The lowest energy per electron in the attractive Hubbard model on the two-leg ladder

Spin-½ electrons move on an infinite one-dimensional lattice with sites A and B in each cell. Each cell's bonds, with the far end's cell offset in brackets, are of two types:
  α (legs): A–A(1), B–B(1), with t = 1
  β (rungs): A–B, with t = 0.5
Each site has three bonds.

  H = −Σ_bonds t T_ij + Σ_sites U d_i,

with T_ij = Σ_σ (c†_iσ c_jσ + h.c.), n_i = n_i↑ + n_i↓ and d_i = n_i↑ n_i↓. Here U = −6. What is the least x = x_c for which H + xN ≥ 0 at every electron number N? Then −x_c is the infimum of the energy per electron.

Bounds are rounded outwards (lower ones down, upper ones up), and Lanczos's values of Δ up. Percentages come from the printed bounds.

A lower bound on x_c. A pair of energy Δ shows that x_c ≥ −Δ/2. At wave number k the one-electron levels solve ε² + (4 cos k)ε + 1.75 + 2 cos 2k = 0. Apply c†_A↑ c†_A↓ + c†_B↑ c†_B↓, summed over the cells R with phase exp(ikR) at k = 0, to the empty lattice. Lanczos's recursion from this state has the diagonal elements −6, 0, 0, 0, 0 and squared couplings 9, 64/9, 71/9, 396/71. Two vectors give Δ = −3 − √(9 + 9) ≤ −7.2426, and further ones −7.3981, −7.4265 and −7.4302.
A larger basis has every configuration, up to translation, that H reaches in a few steps from a pair within one site. With 96 of them, the lowest Δ is about −7.431 at k = 0, −7.353 at π/6, −7.135 at π/3, −6.827 at π/2, −6.503 at 2π/3, −6.255 at 5π/6 and −6.162 at π. At k = 0 the proved bounds are:
steps | configurations | x_c is at least
1 | 8 | 3.6213
2 | 16 | 3.7014
3 | 24 | 3.7134
4 | 32 | 3.7151
6 | 48 | 3.7154
Going on to 96 configurations adds nothing at this precision.
One electron at k = 0 has energy at most −2.5000, so x_c ≥ 2.5, which is no better.

An upper bound. Spread the terms of one cell of H + xN over equivalent places in a cluster operator h, or in several (I, II, …). The whole is then a positive sum of symmetric copies of these, so if the empty state is lowest in each, it is an exact ground state. The table has the least x for which this was proved, with each type of term's total shared equally and with the shares optimized. In equal sharing, each of several clusters counts once for every symmetric copy that it has per cell. All sites are equivalent. Sites are named by position, so B1 is site B of cell 1.
row | sites | bonds | equal weights | optimized | excess over 3.7154 | seconds
(a) | A0 A1; A0 B0 | 1α; 1β | 4.855 | 4.416 | 19% | <0.1
(b) | A0 B0 A1 | 1α 1β | 4.897 | 4.150 | 12% | <0.1
(c) | A0 B0 A1 B1 | 2α 2β | 4.111 | 4.111 | 11% | <0.1
(d) | A0 A1 B1 A2 | 2α 1β | 4.586 | 3.933 | 5.9% | <0.1
(e) | A0 B0 A1 B1 A2 | 3α 2β | 4.185 | 3.893 | 4.8% | 0.2
(f) | A0 B0 A1 B1 A2 B2 | 4α 3β | 4.044 | 3.851 | 3.6% | 0.2
(g) | A0 B0 A1 B1 A2 B2 A3 | 5α 3β | 4.046 | 3.792 | 2.1% | 1
(h) | A0 B0 A1 B1 A2 B2 A3 B3 | 6α 4β | 3.983 | 3.763 | 1.3% | 3

Row (a), with sites numbered from 1 as listed, has bonds α 12 in I and β 12 in II. At x = 4.42, take
  h on I = −2 T_12 − 9.6(d_1 + d_2)/2 + 7.071(n_1 + n_2)/2.
  h on II = −0.5 T_12 − 2.4(d_1 + d_2)/2 + 1.769(n_1 + n_2)/2.
With 1, 2, … electrons the lowest levels are all positive: about 1.54, 0.006, 3.81, 4.54 on I; 0.38, 0.003, 0.95, 1.14 on II. So x_c ≤ 4.42. The table's 4.416 has a separate certificate, not shown, with less rounded coefficients.

Row (b) has bonds α 13, β 12. At x = 4.15, take
  h = −2 T_13 − 0.5 T_12 − 8.588 d_1 + 0.162 d_2 − 3.574 d_3 + 5.444 n_1 + 0.063 n_2 + 2.793 n_3.
The levels are all positive: about 0.0007, 0.0005, 0.15, 0.39, 4.04, 4.60. So x_c ≤ 4.15.

Row (e) has bonds α 13 24 35, β 12 34. At x = 3.9, take
  h = −1.079 T_13 − 0.031 T_24 − 0.89 T_35 − 0.138 T_12 − 0.362 T_34 − 2.362 d_1 + 0.057 d_2 − 8.181 d_3 − 0.458 d_4 − 1.056 d_5 + 1.637 n_1 + 0.023 n_2 + 4.937 n_3 + 0.331 n_4 + 0.872 n_5.
The levels are all positive: about 0.003, 0.006, 0.04, 0.11, 0.27, 0.34, 0.89, 0.99, 3.34, 3.60. So x_c ≤ 3.9. The table's 3.893 has a separate certificate.

Row (f) has bonds α 13 24 35 46, β 12 34 56. At x = 3.86, take
  h = −2(T_13 + T_24 + T_35 + T_46)/4 − 0.068(T_12 + T_56)/2 − 0.432 T_34 − 2.603(d_1 + d_2 + d_5 + d_6)/4 − 9.397(d_3 + d_4)/2 + 2.091(n_1 + n_2 + n_5 + n_6)/4 + 5.629(n_3 + n_4)/2.
The levels are all positive: about 0.25, 0.007, 0.29, 0.11, 0.47, 0.42, 0.78, 0.75, 1.79, 1.96, 3.23, 3.44. So x_c ≤ 3.86. The table's 3.851 has a separate certificate.

Row (h) is best, and equal weights reach only 3.983. Result: 3.7154 ≤ x_c ≤ 3.763. So no larger complex can lie more than 0.0476 per electron below the best of the trial states. The upper bound comes from row (h), by a separate certificate that is not shown.